Casimir bounds for spins 5/2 on an elongated triangular cupola

All 15 sites have spin s = 5/2. H = Σ J Sᵢ·Sⱼ over 27 bonds:
J = 1 on the path 1–2–…–6, the path 7–8–…–12, 1–6, 1–7, 1–13, 2–8, 2–13, 3–9, 3–14, 4–10, 4–14, 5–11, 5–15, 6–12, 6–15, 7–12, 13–14, 13–15, 14–15
Bound E₀, the lowest of its 4.7×10¹¹ energies, by splitting H into solvable pieces.

Bounds, including those in the coupled state's steps, are rounded outwards (lower ones down, upper ones up). Gaps, the slack and its shares come from the printed numbers.

If H is a sum of pieces, E₀ is at least the sum of their lowest eigenvalues. S(A) sums the spins on the sites A, so S(A)² = Σ s(s+1) + 2Σ Sᵢ·Sⱼ. Two such spins of sizes a and b, coupled to c (written a ⊗ b → c), have S(A)·S(B) = [c(c+1) − a(a+1) − b(b+1)]/2. Images are under the 6 symmetries generated by (1 2)(3 6)(4 5)(7 8)(9 12)(10 11)(14 15) and (1 3 5)(2 4 6)(7 9 11)(8 10 12)(13 14 15).

Minimizing each bond, E₀ ≥ −27×(5/2)×(5/2 + 1) = −236.25. That would need S₁·S(2,6,7,13) = −4×8.75 = −35, below its minimum −27.5.

A star is a site with some of its neighbours. A linear program shares the couplings among stars:
  0.5 S₁·S(2,6,7,13) ≥ −0.5×(5/2)×(10 + 1) = −13.75 [6 images]
  0.5 S₁₃·S(1,2,14,15) ≥ −0.5×(5/2)×(10 + 1) = −13.75; likewise S₁₄·S(3,4,13,15) and S₁₅·S(5,6,13,14)
  0.5 S₇·S(1,8,12) ≥ −0.5×(5/2)×(15/2 + 1) = −10.625 [6 images]
Pairs in several pieces get their full J: 2×0.5 = 1 on 1–2, 1–6, 1–7, 1–13, 7–8, 7–12, 13–14 (and pairs equivalent by symmetry). So E₀ ≥ −6×13.75 − 3×13.75 − 6×10.625 = −187.5. No weights do better: ⟨Sᵢ·Sⱼ⟩ = −6.25 on 1–2, 1–7, 1–13, 7–8; −8.75 on 1–6, 7–12; −7.5 on 13–14 (and images) obeys all such inequalities at this energy. But it makes S(13,14,15)² = 26.25 + 2×(−3×7.5) = −18.75, below its minimum 0.75.

Adding triangles:
  0.5 S₇·S(1,8,12) ≥ −0.5×(5/2)×(15/2 + 1) = −10.625 [6 images]
  0.5 S₁·S(6,7) ≥ −0.5×(5/2)×(5 + 1) = −7.5; likewise S₂·S(3,8), S₃·S(2,9), S₄·S(5,10), S₅·S(4,11) and S₆·S(1,12)
  0.5 S(1,2,13)² ≥ 0.5×(1/2)×(3/2) = 0.375; likewise S(3,4,14)² and S(5,6,15)²
  0.5 S(13,14,15)² ≥ 0.5×(1/2)×(3/2) = 0.375
Pairs in several pieces get their full J: 2×0.5 = 1 on 1–6, 1–7, 7–8, 7–12 (and pairs equivalent by symmetry). Subtract the squares' s(s+1) terms, 6×8.75 = 52.5. So E₀ ≥ −6×10.625 − 6×7.5 + 3×0.375 + 0.375 − 52.5 = −159.75. Bicliques such as S(1,8)·S(2,7) gain nothing.

S(A)², S(B)² and S(A)·S(B) commute, so mixed pieces are solvable too, bonded or not:
  −(7/64) S₁·S(2,3,8,14,15) + (7/128) S(2,3,8,14,15)² is least at 5/2 ⊗ 5/2 → 5: −(7/64)×(25/4) + (7/128)×(35/4) = −105/512 [6 images]
  (21/64) S₁·S(2,6,7,13) + (7/128) S(2,6,7,13)² is least at 5/2 ⊗ 7 → 9/2: (21/64)×(−20) + (7/128)×56 = −7/2 [6 images]
  −(7/64) S(1,7)·S(13,14,15) + (1/32) S(1,7)² + (25/384) S(13,14,15)² is least at 5 ⊗ 7/2 → 17/2: −(7/64)×(35/2) + (1/32)×30 + (25/384)×(63/4) = 25/512 [6 images]
  (1/2) S₇·S(1,8,12) ≥ −(1/2)×(5/2)×(15/2 + 1) = −85/8 [6 images]
  (9/32) S(1,2,13)² ≥ (9/32)×(1/2)×(3/2) = 27/128; likewise S(3,4,14)² and S(5,6,15)²
  (1/8) S₁·S₆ ≥ −(1/8)×(5/2)×(5/2 + 1) = −35/32; likewise S₂·S₃ and S₄·S₅
  −(7/32) S₁·S₁₂ ≥ −(7/32)×(5/2)×(5/2) = −175/128; likewise S₂·S₉, S₃·S₈, S₄·S₁₁, S₅·S₁₀ and S₆·S₇
Pairs in several pieces get their full J: 9/16 + 2×21/64 − 2×7/64 = 1 on 1–2; 7/64 − 7/64 = 0 on 1–3, 1–8, 7–13, 7–14, 7–15; 2×21/64 + 1/8 + 2×7/64 = 1 on 1–6; 1/2 + 21/64 + 7/64 + 1/16 = 1 on 1–7; 2×7/64 − 7/32 = 0 on 1–12; 9/16 + 21/64 + 2×7/64 − 7/64 = 1 on 1–13; 2×7/64 − 2×7/64 = 0 on 1–14, 1–15; 2×1/2 = 1 on 7–8, 7–12; 6×25/192 + 2×7/64 = 1 on 13–14 (and pairs equivalent by symmetry). Subtract the squares' s(s+1) terms, (225/32)×(35/4) = 7875/128. So E₀ ≥ −6×105/512 − 6×7/2 + 6×25/512 − 6×85/8 + 3×27/128 − 3×35/32 − 6×175/128 − 7875/128 = −2529/16.

Any state's mean energy bounds E₀ from above. A collinear state with 2, 4, 6, 7, 9, 11, 13 down frustrates 2–13, 3–14, 5–15, 14–15 and gives −23×6.25 + 4×6.25 = −118.75. In a coupled state Sᵢ acts as gᵢS(A) (projection theorem), with g = 1 at first. Joining A to B adds the energy K times the product S(A)·S(B), where K = Σ J gᵢgⱼ over the bonds between them:
  Align S(2,7,9) to 15/2: g = 1/3.
  Align S(5,10,12) to 15/2: g = 1/3.
  S₁₃ with S₁₄, 5/2 ⊗ 5/2 → 2: product (6 − 8.75 − 8.75)/2 = −5.75, K = 1, energy −5.75; g scales by 1/2 and 1/2.
  S(5,10,12) with S₁₁, 15/2 ⊗ 5/2 → 5: product (30 − 63.75 − 8.75)/2 = −21.25, K = 3×1×(1/3) = 1, energy −21.25; g scales by (63.75 − 21.25)/30 = 17/12 and −5/12.
  S₃ with S(5,10,11,12), 5/2 ⊗ 5 → 15/2: product (63.75 − 8.75 − 30)/2 = 12.5, K = 0, energy 0; g scales by (8.75 + 12.5)/63.75 = 1/3 and 2/3.
  S(13,14) with S₁₅, 2 ⊗ 5/2 → 1/2: product (0.75 − 6 − 8.75)/2 = −7, K = 2×1×(1/2) = 1, energy −7; g scales by (6 − 7)/0.75 = −4/3 and 7/3.
  S₆ with S(13,14,15), 5/2 ⊗ 1/2 → 2: product (6 − 8.75 − 0.75)/2 = −1.75, K = 1×(7/3) = 7/3, energy −49/12; g scales by (8.75 − 1.75)/6 = 7/6 and −1/6.
  S(3,5,10,11,12) with S₄, 15/2 ⊗ 5/2 → 5: product (30 − 63.75 − 8.75)/2 = −21.25, K = 1×(1/3) + 2×1×(17/54) = 26/27, energy −1105/54; g scales by (63.75 − 21.25)/30 = 17/12 and −5/12.
  S₁ with S(3,4,5,10,11,12), 5/2 ⊗ 5 → 15/2: product (63.75 − 8.75 − 30)/2 = 12.5, K = 0, energy 0; g scales by (8.75 + 12.5)/63.75 = 1/3 and 2/3.
  S(1,3,4,5,10,11,12) with S(6,13,14,15), 15/2 ⊗ 2 → 11/2: product (35.75 − 63.75 − 6)/2 = −17, K = 1×(1/3)×(7/6) + 1×(1/9)×(1/3) + 1×(1/9)×(17/54) + 1×(−5/18)×(1/9) + 2×1×(289/972)×(7/6) + 1×(−7/18)×(289/972) > 1.008173, energy < −17.1389; g scales by (63.75 − 17)/35.75 = 17/13 and −4/13.
  S(1,3,4,5,6,10…15) with S₈, 11/2 ⊗ 5/2 → 8: product (72 − 35.75 − 8.75)/2 = 13.75, K = 0, energy 0; g scales by (35.75 + 13.75)/72 = 11/16 and 5/16.
  S(1,3,4,5,6,8,10…15) with S(2,7,9), 8 ⊗ 15/2 → 1/2: product (0.75 − 72 − 63.75)/2 = −67.5, K = 2×1×(187/624)×(1/3) + 2×1×(3179/11232)×(1/3) + 3×1×(5/16)×(1/3) + 2×1×(54043/202176)×(1/3) + 1×(−11/468)×(1/3) > 0.871343, energy < −58.8156.
So E₀ ≤ −5.75 − 21.25 − 7 − 49/12 − 1105/54 − 17.1389 − 58.8156 < −134.50, with S = 1/2.

method | certified E₀ | relative gap to −143.43
27 bonds | ≥ −236.25 | 65%
+ 123 stars | ≥ −187.50 | 31%
+ 4 triangles | ≥ −159.75 | 11%
+ 9 bicliques | ≥ −159.75 | 11%
36 pieces as above | ≥ −158.07 | 10%
best mixed pieces found on pairs, ≤ 6 connected sites, stars or bicliques (0.4 s) | ≥ −155.36 | 8.3%
SDP, ⟨O†O⟩ ≥ 0 for O linear in the spins (21 moments, <0.1 s) | ≥ −180.14 | 26%
SDP, O quadratic (987 moments, 2 s) | ≥ −146.41 | 2.1%
collinear | ≤ −118.75 | 17%
coupled | ≤ −134.50 | 6.2%
matrix-product state (80 multiplets kept, S = 1/2, 7 s) | ≤ −143.43 | 0

Uncertified ⟨Sᵢ·Sⱼ⟩, averaged over images, in the matrix-product state (coupled state in brackets): −5.03 (−6.57) on 1–2, −6.81 (−6.56) on 1–6, −6.79 (−6.64) on 1–7, −2.55 (−0.38) on 1–13, −6.61 (−6.71) on 7–8, −6.83 (−6.71) on 7–12, −3.85 (−4.25) on 13–14. The last split's slack, −143.43 + 158.0625 = 14.6325, divides among its pieces by how far their means in that state (from unrounded correlations) exceed their minima:
piece | mean | minimum | share with images
(9/32) S(1,2,13)² | 1.69 | 27/128 | 30%
0.5 S₇·S(1,8,12) | −10.12 | −10.625 | 21%
−(7/64) S₁·S(2,3,8,14,15) + (7/128) S(2,3,8,14,15)² | 0.26 | −105/512 | 19%
−(7/64) S(1,7)·S(13,14,15) + (1/32) S(1,7)² + (25/384) S(13,14,15)² | 0.38 | 25/512 | 14%
(21/64) S₁·S(2,6,7,13) + (7/128) S(2,6,7,13)² | −3.30 | −3.5 | 8%
0.125 S₁·S₆ | −0.85 | −35/32 | 5%
−(7/32) S₁·S₁₂ | −1.292 | −175/128 | 3%